Proving the ground-state spin of a six-site cluster with eight bonds as the repulsion varies

The six sites have one orbital each, and the eight bonds are 1–2–3–4–5–6, 1–5, 2–6 and 4–6. The Hamiltonian is H = −t Σ hᵢⱼ + U Σ nᵢ↑nᵢ↓ + V Σ (nᵢ − 1)(nⱼ − 1), where hᵢⱼ = Σσ (c†ᵢσ cⱼσ + h.c.) hops along a bond. Here t = 1 and V = 2 on the bonds, so energies are in units of t.

E(S) is the finite model's lowest energy with four electrons and total spin S. Which spin is lowest at each point of 3 ≤ U ≤ 12?

Lower bounds are rounded down, intervals where the spin is proved are rounded inwards, and those that contain a crossing outwards. Percentages come from the printed intervals.

The one-electron levels are −2.741, −0.710, −0.618, 0.231, 1.618 and 2.220, so four free electrons close a shell below a gap of 0.092. Values on a grid prove nothing in between, but each E is a minimum of functions linear in U, and so is concave. It therefore lies above the chord through any two lower bounds, between their points, and below the straight line ⟨H(U)⟩ of any one trial state, whose slope is that state's number of doubly occupied sites. The lower bounds below come from verified Cholesky factorizations (the numbers of multiplets are 105 for S = 0 and 105 for S = 1; 0.1 s in all), and the lines from the lowest state at each point, rounded upwards.

U | E(0) ≥ | line above E(0) | E(1) ≥ | line above E(1) | other spins ≥
3 | −7.1804 | −10.2734 + 1.0311U | −6.1429 | −7.7126 + 0.5233U | −3.2479
6 | −5.0331 | −7.4162 + 0.3973U | −5.0247 | −6.5008 + 0.2461U | −3.2479
6.2 | −4.9571 | −7.2113 + 0.3637U | −4.9768 | −6.424 + 0.2335U | −3.2479
8 | −4.4928 | −5.9586 + 0.1833U | −4.6392 | −5.8355 + 0.1496U | −3.2479
12 | −4.0292 | −4.9312 + 0.0752U | −4.2344 | −5.0485 + 0.0679U | −3.2479

The lines above E(1) from U = 8 and 12 meet at U ≈ 9.6328, at a height of −4.3944. The nearest rival chord, under E(0), is at −4.3036 there and clears both ends too, so S = 1 on that whole interval. Between U = 6 and 6.2, the chord under E(1) minus the line −7.4162 + 0.3973U above E(0) goes from 0.0077 to −0.02386, which gives S = 0 from 6 up to 6.048. Between U = 6.2 and 6, the chord under E(0) minus the line −6.424 + 0.2335U above E(1) goes from 0.0192 to −0.0101, which gives S = 1 from 6.2 down to 6.069. The points were chosen one at a time, each near the middle of a long stretch that was still open. Using every interval's chords and the lines from its two ends, they decide this much:

point added | proved | share of the range left open
3 and 12 | S = 0 on (3, 4.26); S = 1 on (11.28, 12) | 78%
8 | S = 0 on (3, 4.42); S = 1 on (7.63, 12) | 36%
6 | S = 0 on (3, 6.03); S = 1 on (6.38, 12) | 3.9%
6.2 | S = 0 on (3, 6.048); S = 1 on (6.067, 12) | 0.21%

The singlet and the triplet cross somewhere in 6.048 ≤ U ≤ 6.067. At U = 6 their lines' slopes are 0.3973 and 0.2461, so raising U favours the triplet.